Going beyond T2′ by ruling out fractions of an electron

Example 1: CrCl⁻ at 3.80 Å (quintet), in 6-31G

CrCl⁻, with its nuclei 3.80 Å apart along z. We keep 14 electrons in 26 localized ROHF/6-31G orbitals of the quintet, and freeze 28 core electrons. They are 5 filled, 4 half filled, 1 empty valence and 16 outer.

H is the Hamiltonian in these orbitals, defined by its integrals rounded to doubles, and E₀ is its lowest quintet energy, in this finite basis and not the continuum. Energies are in millihartree, measured from the Hartree–Fock energy, rounded to −1502.73409 hartree. Hartree–Fock means the solution that our iterations reach, which need not be the lowest. Bounds are proved, rounding errors included, and other numbers are only computed. The bounds are rounded outwards, and the windows between them come from the printed numbers, as do percentages. A solve can stop short of its optimum, usually by under 0.1 millihartree, so two solves of the same program can differ slightly.

A lower bound L comes from a semidefinite program that writes H − L as a sum of squares, plus terms that vanish at this electron number and spin. The P, Q and G conditions supply the squares O†O in which O is a sum of terms a_p a_q (P), of terms a†_p a†_q (Q), or of terms a†_p a_q and a constant (G). The T2′ condition supplies (C + u)†(C + u) + (C + v)(C + v)†, whose three-body parts cancel. Here C is a sum of cubic terms a†_p a_q a_r, and u and v are sums of single annihilators. We take the state with S_z = S, and use the terms of T2′ that change S_z by ½. The dual program minimizes the energy over one- and two-electron density matrices that give the vanishing terms a zero mean and no allowed square a negative one. No real state need have these relaxed density matrices.

An upper bound comes from a trial state, for which we try two or more choices of orbitals and starting point, suggested by a rough solve with T2′, and keep the most promising. Apart from the bound, we compute the state's second-order perturbation correction, from a random sample of its terms if there are too many to sum. After the rough solve, each solve starts near the trial state's density matrices or from an earlier solution, so a relaxed value that hardly affects the lower bound can stay too close to the trial state's.

A selected-CI trial state of about 1 million determinants in localized orbitals gives E₀ ≤ −103.9, and second-order perturbation theory would lower its energy by 0.08. P, Q and G give E₀ ≥ −139.4, so the window between the bounds is 35.5 wide. Adding T2′ gives E₀ ≥ −109.1, a window of 5.2. The rest of T2′, and the T1 condition, whose C is a sum of terms a_p a_q a_r, would together add 2.6.

To see what the relaxed density matrices of T2′ still get wrong, we recombine the orbitals into orthonormal ones that each lie on one atom. Outer orbitals lie beyond the valence shells.
number | orbital | occupation in the trial state | relaxed
1 | s(Cr) | 1.84 | 1.78
2 | s(Cl) | 1.99 | 1.99
3 | pz(Cl) | 1.98 | 1.94
4 | px(Cl) | 1.98 | 1.95
5 | py(Cl) | 1.98 | 1.95
6 | dyz(Cr) | 1.00 | 0.85
7 | dxz(Cr) | 1.00 | 0.85
8 | dxy(Cr) | 0.99 | 0.95
9 | dx²−y²(Cr) | 0.99 | 0.95
10 | dz²(Cr) | 0.02 | 0.53
11–22 | outer(Cr) | 0.17 | 0.21
23–26 | outer(Cl) | 0.05 | 0.06

The number N_A of electrons in any set A of these orbitals has integer eigenvalues, so (N_A − k)(N_A − k − 1) ≥ 0 for every integer k. If N_A has the mean k + f, with 0 ≤ f < 1, this says that its variance is at least f(1 − f). That is a condition on the two-electron density matrix, but P, Q, G and T2′ don't always imply it. Where it fails, we let X be the sum of the most violated of these operators, and bound H − μX, which lies below H for μ ≥ 0. The bound is concave in μ, and its slope is minus the relaxed mean of X. So the first slope limits the gain, and the best μ is where that mean changes sign. We round the largest possible gains up.

Each of up to four rounds tests one or more sets that hold all the orbitals of an atom or a fragment. Later rounds skip those that were far from violated, but always keep the tightest. Each round also runs a local search over all sets from 300 random starts, but we list and use the set that this finds only if it is violated by at least 0.01, and by 15% more than the others. We start at the μ whose largest possible gain is about 45% of the distance from the bound to the trial energy with its second-order correction, and choose up to five more from the results so far and the distance that is left.

Round 1.
set | mean and variance in the trial state | relaxed | relaxed variance − f(1 − f)
A1 = {1, 6–22}, on Cr | 6.011, 0.013 | 6.105, 0.034 | 0.034 − 0.105·0.895 = −0.060
A2 = {6–10, 18–22}, found by a search | 4.017, 0.029 | 4.139, 0.028 | 0.028 − 0.139·0.861 = −0.092
Take X = (N_A2 − 4)(N_A2 − 5), whose relaxed mean is −0.092.
μ | largest possible gain | E₀ ≥ | gain | relaxed mean of N_A2 | of X
25 | 2.3 | −107.5 | 1.6 | 4.07 | −0.037
46 | 4.3 | −107.0 | 2.1 | 4.04 | −0.003
52 | 4.8 | −107.0 | 2.1 | 4.03 | 0.008
We keep μ = 46, which leaves a window of 3.1.

Round 2, keeping what we have subtracted so far.
set | mean and variance in the trial state | relaxed | relaxed variance − f(1 − f)
A1 | 6.011, 0.013 | 6.045, 0.020 | 0.020 − 0.045·0.955 = −0.023
Take X = (N_A1 − 6)(N_A1 − 7), whose relaxed mean is −0.023.
μ | largest possible gain | E₀ ≥ | gain | relaxed mean of N_A1 | of X
57 | 1.4 | −106.7 | 0.3 | 6.02 | 0.003
20 | 0.5 | −106.8 | 0.2 | 6.03 | −0.007
We keep μ = 57, which leaves a window of 2.8.

Round 3, keeping what we have subtracted so far.
set | mean and variance in the trial state | relaxed | relaxed variance − f(1 − f)
A1 | 6.011, 0.013 | 6.020, 0.023 | 0.023 − 0.020·0.980 = 0.003
Too little violation is left in these sets to be worth another round.

So the best try gives E₀ ≥ −106.7, and these inequalities have closed 46% of the window that T2′ left. Using T1 and the rest of T2′ instead does better, and gives −106.5 ≤ E₀ ≤ −103.9. We haven't combined the two.

Example 2: CrS⁻ with its Cr–S bond stretched to 5.25 Å (sextet), in 6-31G

The definitions and methods carry over from above, with every symbol now referring to this example.

CrS⁻, with its Cr–S bond stretched from 2.07 to 5.25 Å. Its nuclei are fixed at these points, in Å:
Cr 0 0 −2.1
S 0 0 3.15
We keep 13 electrons in 26 localized ROHF/6-31G orbitals of the sextet, and freeze 28 core electrons. They are 4 filled, 5 half filled, 1 empty valence and 16 outer.

H is the Hamiltonian in these orbitals, defined by its integrals rounded to doubles, and E₀ is its lowest sextet energy, in this finite basis and not the continuum. Energies are in millihartree, measured from the Hartree–Fock energy, rounded to −1440.68497 hartree.

A selected-CI trial state of about 1 million determinants in localized orbitals gives E₀ ≤ −97.9, and second-order perturbation theory would lower its energy by 0.02. P, Q and G give E₀ ≥ −164.1, so the window between the bounds is 66.2 wide. Adding T2′ gives E₀ ≥ −131.8, a window of 33.9. The rest of T2′, and the T1 condition, whose C is a sum of terms a_p a_q a_r, would together add 6.3.

To see what the relaxed density matrices of T2′ still get wrong, we recombine the orbitals into orthonormal ones that each lie on one atom.
number | orbital | occupation in the trial state | relaxed
1 | s(Cr) | 1.85 | 1.74
2 | s(S) | 1.99 | 1.98
3 | px(S) | 0.99 | 1.51
4 | py(S) | 1.98 | 1.54
5 | dyz(Cr) | 1.00 | 0.86
6 | dxz(Cr) | 1.00 | 0.86
7 | dxy(Cr) | 0.99 | 0.90
8 | dx²−y²(Cr) | 0.99 | 0.90
9 | pz(S) | 1.96 | 1.51
10 | dz²(Cr) | 0.01 | 0.81
11–22 | outer(Cr) | 0.19 | 0.32
23–26 | outer(S) | 0.05 | 0.06

Round 1.
set | mean and variance in the trial state | relaxed | relaxed variance − f(1 − f)
A1 = {1, 5–8, 10–22}, on Cr | 6.022, 0.023 | 6.386, 0.021 | 0.021 − 0.386·0.614 = −0.216
Take X = (N_A1 − 6)(N_A1 − 7), whose relaxed mean is −0.216.
μ | largest possible gain | E₀ ≥ | gain | relaxed mean of N_A1 | of X
70 | 15.2 | −118.2 | 13.6 | 6.34 | −0.159
140 | 30.3 | −137.2 | −5.4 | 5.83 | 1.255
120 | 26.0 | −119.8 | 12.0 | 5.94 | 0.572
110 | 23.8 | −115.7 | 16.1 | 6.13 | 0.246
100 | 21.6 | −114.8 | 17.0 | 6.27 | −0.011
We keep μ = 100, which leaves a window of 16.9.

Round 2, keeping what we have subtracted so far.
set | mean and variance in the trial state | relaxed | relaxed variance − f(1 − f)
A1 | 6.022, 0.023 | 6.272, 0.187 | 0.187 − 0.272·0.728 = −0.011
A2 = {5–8, 10, 18–22}, found by a search | 4.000, 0.014 | 4.317, 0.030 | 0.030 − 0.317·0.683 = −0.187
Take X = (N_A2 − 4)(N_A2 − 5), whose relaxed mean is −0.187.
μ | largest possible gain | E₀ ≥ | gain | relaxed mean of N_A2 | of X
41 | 7.7 | −108.2 | 6.6 | 4.21 | −0.122
82 | 15.4 | −106.2 | 8.6 | 4.07 | 0.052
65 | 12.2 | −106.2 | 8.6 | 4.13 | −0.039
75 | 14.1 | −106.0 | 8.8 | 4.09 | 0.008
We keep μ = 75, which leaves a window of 8.1.

Round 3, keeping what we have subtracted so far.
set | mean and variance in the trial state | relaxed | relaxed variance − f(1 − f)
A1 | 6.022, 0.023 | 6.154, 0.118 | 0.118 − 0.154·0.846 = −0.012
A3 = {5, 6, 10, 19–21}, found by a search | 2.004, 0.011 | 2.321, 0.164 | 0.164 − 0.321·0.679 = −0.054
Take X = (N_A3 − 2)(N_A3 − 3), whose relaxed mean is −0.054.
μ | largest possible gain | E₀ ≥ | gain | relaxed mean of N_A3 | of X
67 | 3.7 | −187.4 | −81.4 | 1.57 | 5.918
53 | 2.9 | −135.2 | −29.2 | 1.97 | 2.051
38 | 2.1 | −118.4 | −12.4 | 2.28 | 0.696
19 | 1.1 | −108.7 | −2.7 | 2.36 | 0.316
8.8 | 0.5 | −106.6 | −0.6 | 2.33 | 0.135
3.1 | 0.2 | −106.0 | 0.0 | 2.32 | 0.061
No try gains enough to keep, so we stop.
The best μ is smaller than any of these, and could gain at most 0.2.

So the best try gives −106.0 ≤ E₀ ≤ −97.9, and these inequalities have closed 76% of the window that T2′ left.

Example 3: NCl⁻ at 3.25 Å (doublet), in 6-31G*

The definitions and methods carry over from above, with every symbol now referring to this example.

NCl⁻, with its nuclei 3.25 Å apart along z. We keep 13 electrons in 26 localized ROHF/6-31G* orbitals of the doublet, and freeze 12 core electrons. They are 6 filled, 1 half filled, 1 empty valence and 18 outer.

H is the Hamiltonian in these orbitals, defined by its integrals rounded to doubles, and E₀ is its lowest doublet energy, in this finite basis and not the continuum. Energies are in millihartree, measured from the Hartree–Fock energy, rounded to −513.77829 hartree.

A selected-CI trial state of about 1 million determinants in localized orbitals gives E₀ ≤ −265.0, and second-order perturbation theory would lower its energy by 0.38. P, Q and G give E₀ ≥ −386.6, so the window between the bounds is 121.6 wide. Adding T2′ gives E₀ ≥ −293.3, a window of 28.3. The rest of T2′, and the T1 condition, whose C is a sum of terms a_p a_q a_r, would together add 8.0.

To see what the relaxed density matrices of T2′ still get wrong, we recombine the orbitals into orthonormal ones that each lie on one atom.
number | orbital | occupation in the trial state | relaxed
1 | s(N) | 1.97 | 1.97
2 | px(N) | 1.52 | 1.24
3 | s(Cl) | 1.98 | 1.98
4 | py(Cl) | 1.97 | 1.87
5 | pz(Cl) | 1.95 | 1.83
6 | px(Cl) | 1.97 | 1.87
7 | py(N) | 0.99 | 1.23
8 | pz(N) | 0.49 | 0.81
9–17 | outer(N) | 0.06 | 0.07
18–26 | outer(Cl) | 0.11 | 0.14

Round 1.
set | mean and variance in the trial state | relaxed | relaxed variance − f(1 − f)
A1 = {1, 2, 7–17}, on N | 5.026, 0.029 | 5.314, 0.028 | 0.028 − 0.314·0.686 = −0.187
Take X = (N_A1 − 5)(N_A1 − 6), whose relaxed mean is −0.187.
μ | largest possible gain | E₀ ≥ | gain | relaxed mean of N_A1 | of X
67 | 12.6 | −282.2 | 11.1 | 5.25 | −0.137
130 | 24.4 | −276.3 | 17.0 | 5.17 | −0.042
180 | 33.7 | −276.4 | 16.9 | 5.17 | 0.058
160 | 30.0 | −275.8 | 17.5 | 5.16 | 0.008
We keep μ = 160, which leaves a window of 10.8.

Round 2, keeping what we have subtracted so far.
set | mean and variance in the trial state | relaxed | relaxed variance − f(1 − f)
A1 | 5.026, 0.029 | 5.164, 0.146 | 0.146 − 0.164·0.836 = 0.009
Too little violation is left in these sets to be worth another round.

So the best try gives −275.8 ≤ E₀ ≤ −265.0, and these inequalities have closed 62% of the window that T2′ left.

Example 4: NCl⁻ at 3.90 Å (doublet), in 6-31+G

The definitions and methods carry over from above, with every symbol now referring to this example.

NCl⁻, with its nuclei 3.90 Å apart along z. We keep 13 electrons in 24 localized ROHF/6-31+G orbitals of the doublet, and freeze 12 core electrons. They are 6 filled, 1 half filled, 1 empty valence and 16 outer.

H is the Hamiltonian in these orbitals, defined by its integrals rounded to doubles, and E₀ is its lowest doublet energy, in this finite basis and not the continuum. Energies are in millihartree, measured from the Hartree–Fock energy, rounded to −513.78848 hartree.

A selected-CI trial state of about 1 million determinants in localized orbitals gives E₀ ≤ −128.1, and second-order perturbation theory would lower its energy by 0.04. P, Q and G give E₀ ≥ −195.9, so the window between the bounds is 67.8 wide. Adding T2′ gives E₀ ≥ −153.7, a window of 25.6. The rest of T2′, and the T1 condition, whose C is a sum of terms a_p a_q a_r, would together add 10.0.

To see what the relaxed density matrices of T2′ still get wrong, we recombine the orbitals into orthonormal ones that each lie on one atom.
number | orbital | occupation in the trial state | relaxed
1 | s(N) | 1.98 | 1.98
2 | px(N) | 1.38 | 1.19
3 | s(Cl) | 1.99 | 1.99
4 | pz(Cl) | 1.95 | 1.83
5 | py(Cl) | 1.98 | 1.86
6 | px(Cl) | 1.98 | 1.86
7 | py(N) | 0.99 | 1.20
8 | pz(N) | 0.62 | 0.89
9–16 | outer(N) | 0.05 | 0.11
17–24 | outer(Cl) | 0.07 | 0.11

Round 1.
set | mean and variance in the trial state | relaxed | relaxed variance − f(1 − f)
A1 = {1, 2, 7–16}, on N | 5.030, 0.032 | 5.364, 0.015 | 0.015 − 0.364·0.636 = −0.217
Take X = (N_A1 − 5)(N_A1 − 6), whose relaxed mean is −0.217.
μ | largest possible gain | E₀ ≥ | gain | relaxed mean of N_A1 | of X
53 | 11.6 | −143.1 | 10.6 | 5.31 | −0.180
110 | 23.9 | −135.3 | 18.4 | 5.22 | −0.080
180 | 39.1 | −146.4 | 7.3 | 5.70 | 1.132
170 | 36.9 | −138.7 | 15.0 | 5.41 | 0.477
160 | 34.8 | −135.5 | 18.2 | 5.27 | 0.190
140 | 30.4 | −134.0 | 19.7 | 5.20 | 0.005
We keep μ = 140, which leaves a window of 5.9.

Round 2, keeping what we have subtracted so far.
set | mean and variance in the trial state | relaxed | relaxed variance − f(1 − f)
A1 | 5.030, 0.032 | 5.201, 0.166 | 0.166 − 0.201·0.799 = 0.005
A2 = {1, 2, 7–9, 11–13, 18, 24}, found by a search | 5.025, 0.031 | 5.176, 0.111 | 0.111 − 0.176·0.824 = −0.034
Take X = (N_A2 − 5)(N_A2 − 6), whose relaxed mean is −0.034.
μ | largest possible gain | E₀ ≥ | gain | relaxed mean of N_A2 | of X
77 | 2.7 | −150.0 | −16.0 | 5.51 | 0.960
58 | 2.0 | −139.0 | −5.0 | 5.27 | 0.310
38 | 1.3 | −135.1 | −1.1 | 5.19 | 0.110
22 | 0.8 | −134.1 | −0.1 | 5.16 | 0.036
11 | 0.4 | −133.8 | 0.2 | 5.16 | 0.002
We keep μ = 11, which leaves a window of 5.7.

Round 3, keeping what we have subtracted so far.
set | mean and variance in the trial state | relaxed | relaxed variance − f(1 − f)
A1 | 5.030, 0.032 | 5.190, 0.196 | 0.196 − 0.190·0.810 = 0.042
Too little violation is left in these sets to be worth another round.

So the best try gives −133.8 ≤ E₀ ≤ −128.1, and these inequalities have closed 78% of the window that T2′ left.

Example 5: H₈²⁺ as a straight chain with spacing 2.20 Å (triplet), in 6-31G

The definitions and methods carry over from above, with every symbol now referring to this example.

H₈²⁺, as a straight chain with spacing 2.20 Å. Its nuclei are fixed at these points, in Å:
H1 0 0 −7.7
H2 0 0 −5.5
H3 0 0 −3.3
H4 0 0 −1.1
H5 0 0 1.1
H6 0 0 3.3
H7 0 0 5.5
H8 0 0 7.7
We keep all 6 electrons in 16 localized ROHF/6-31G orbitals of the triplet. They are 2 filled, 2 half filled, 4 empty valence and 8 outer.

H is the Hamiltonian in these orbitals, defined by its integrals rounded to doubles, and E₀ is its lowest triplet energy, in this finite basis and not the continuum. Energies are in millihartree, measured from the Hartree–Fock energy, rounded to −2.86721 hartree.

A selected-CI trial state of about 20,000 determinants in natural orbitals gives E₀ ≤ −205.9, and second-order perturbation theory would lower its energy by 0.02. P, Q and G give E₀ ≥ −250.8, so the window between the bounds is 44.9 wide. Adding T2′ gives E₀ ≥ −221.5, a window of 15.6. The rest of T2′, and the T1 condition, whose C is a sum of terms a_p a_q a_r, would together add 8.7.

To see what the relaxed density matrices of T2′ still get wrong, we recombine the orbitals into orthonormal ones that each lie on one atom.
number | orbital | occupation in the trial state | relaxed
1 | s(H1) | 0.66 | 0.66
2 | s(H2) | 0.62 | 0.69
3 | s(H3) | 0.81 | 0.84
4 | s(H4) | 0.91 | 0.81
5 | s(H5) | 0.91 | 0.81
6 | s(H6) | 0.81 | 0.84
7 | s(H7) | 0.63 | 0.69
8 | s(H8) | 0.66 | 0.66
9 | outer(H1) | 0.00 | 0.00
10 | outer(H2) | 0.00 | 0.00
11 | outer(H3) | 0.00 | 0.00
12 | outer(H4) | 0.00 | 0.00
13 | outer(H5) | 0.00 | 0.00
14 | outer(H6) | 0.00 | 0.00
15 | outer(H7) | 0.00 | 0.00
16 | outer(H8) | 0.00 | 0.00

Round 1.
set | mean and variance in the trial state | relaxed | relaxed variance − f(1 − f)
A1 = {1, 9}, on H1 | 0.656, 0.229 | 0.659, 0.236 | 0.236 − 0.659·0.341 = 0.011
A2 = {2, 10}, on H2 | 0.626, 0.279 | 0.688, 0.261 | 0.261 − 0.688·0.312 = 0.046
A3 = {3, 11}, on H3 | 0.809, 0.217 | 0.842, 0.173 | 0.173 − 0.842·0.158 = 0.040
A4 = {4, 12}, on H4 | 0.909, 0.127 | 0.812, 0.200 | 0.200 − 0.812·0.188 = 0.047
A5 = {5, 13}, on H5 | 0.908, 0.127 | 0.812, 0.200 | 0.200 − 0.812·0.188 = 0.047
A6 = {6, 14}, on H6 | 0.809, 0.218 | 0.842, 0.173 | 0.173 − 0.842·0.158 = 0.040
A7 = {7, 15}, on H7 | 0.626, 0.279 | 0.688, 0.261 | 0.261 − 0.688·0.312 = 0.046
A8 = {8, 16}, on H8 | 0.657, 0.229 | 0.659, 0.236 | 0.236 − 0.659·0.341 = 0.011
A9 = {7, 8}, found by a search | 1.282, 0.207 | 1.344, 0.114 | 0.114 − 0.344·0.656 = −0.112
Take X = (N_A9 − 1)(N_A9 − 2), whose relaxed mean is −0.112.
μ | largest possible gain | E₀ ≥ | gain | relaxed mean of N_A9 | of X
63 | 7.1 | −217.5 | 4.0 | 1.26 | −0.020
84 | 9.5 | −217.3 | 4.2 | 1.24 | 0.006
We keep μ = 84, which leaves a window of 11.4.

Round 2, keeping what we have subtracted so far.
set | mean and variance in the trial state | relaxed | relaxed variance − f(1 − f)
A1 | 0.656, 0.229 | 0.691, 0.227 | 0.227 − 0.691·0.309 = 0.013
A2 | 0.626, 0.279 | 0.714, 0.257 | 0.257 − 0.714·0.286 = 0.053
A3 | 0.809, 0.217 | 0.837, 0.181 | 0.181 − 0.837·0.163 = 0.045
A4 | 0.909, 0.127 | 0.825, 0.193 | 0.193 − 0.825·0.175 = 0.049
A5 | 0.908, 0.127 | 0.862, 0.168 | 0.168 − 0.862·0.138 = 0.049
A6 | 0.809, 0.218 | 0.832, 0.188 | 0.188 − 0.832·0.168 = 0.048
A7 | 0.626, 0.279 | 0.639, 0.261 | 0.261 − 0.639·0.361 = 0.030
A8 | 0.657, 0.229 | 0.600, 0.243 | 0.243 − 0.600·0.400 = 0.003
A10 = {1, 2}, found by a search | 1.281, 0.206 | 1.403, 0.112 | 0.112 − 0.403·0.597 = −0.129
Take X = (N_A10 − 1)(N_A10 − 2), whose relaxed mean is −0.129.
μ | largest possible gain | E₀ ≥ | gain | relaxed mean of N_A10 | of X
40 | 5.2 | −213.4 | 3.9 | 1.37 | −0.064
80 | 10.4 | −212.2 | 5.1 | 1.32 | 0.003
We keep μ = 80, which leaves a window of 6.3.

Round 3, keeping what we have subtracted so far.
set | mean and variance in the trial state | relaxed | relaxed variance − f(1 − f)
A1 | 0.656, 0.229 | 0.654, 0.231 | 0.231 − 0.654·0.346 = 0.005
A2 | 0.626, 0.279 | 0.672, 0.263 | 0.263 − 0.672·0.328 = 0.043
A3 | 0.809, 0.217 | 0.811, 0.208 | 0.208 − 0.811·0.189 = 0.055
A4 | 0.909, 0.127 | 0.866, 0.165 | 0.165 − 0.866·0.134 = 0.049
A5 | 0.908, 0.127 | 0.867, 0.164 | 0.164 − 0.867·0.133 = 0.049
A6 | 0.809, 0.218 | 0.811, 0.208 | 0.208 − 0.811·0.189 = 0.055
A7 | 0.626, 0.279 | 0.670, 0.263 | 0.263 − 0.670·0.330 = 0.042
A8 | 0.657, 0.229 | 0.648, 0.233 | 0.233 − 0.648·0.352 = 0.005
A11 = {4, 5, 11, 14}, found by a search | 1.817, 0.189 | 1.733, 0.146 | 0.146 − 0.733·0.267 = −0.050
Take X = (N_A11 − 1)(N_A11 − 2), whose relaxed mean is −0.050.
μ | largest possible gain | E₀ ≥ | gain | relaxed mean of N_A11 | of X
56 | 2.8 | −212.5 | −0.3 | 1.79 | 0.062
28 | 1.4 | −211.6 | 0.6 | 1.77 | 0.008
14 | 0.7 | −211.7 | 0.5 | 1.75 | −0.020
We keep μ = 28, which leaves a window of 5.7.

Round 4, keeping what we have subtracted so far.
set | mean and variance in the trial state | relaxed | relaxed variance − f(1 − f)
A1 | 0.656, 0.229 | 0.646, 0.233 | 0.233 − 0.646·0.354 = 0.004
A2 | 0.626, 0.279 | 0.664, 0.265 | 0.265 − 0.664·0.336 = 0.042
A3 | 0.809, 0.217 | 0.809, 0.215 | 0.215 − 0.809·0.191 = 0.060
A4 | 0.909, 0.127 | 0.885, 0.153 | 0.153 − 0.885·0.115 = 0.051
A5 | 0.908, 0.127 | 0.885, 0.152 | 0.152 − 0.885·0.115 = 0.050
A6 | 0.809, 0.218 | 0.809, 0.215 | 0.215 − 0.809·0.191 = 0.060
A7 | 0.626, 0.279 | 0.663, 0.265 | 0.265 − 0.663·0.337 = 0.042
A8 | 0.657, 0.229 | 0.640, 0.235 | 0.235 − 0.640·0.360 = 0.005
Too little violation is left in these sets to be worth another round.

So the best try gives −211.6 ≤ E₀ ≤ −205.9, and these inequalities have closed 63% of the window that T2′ left.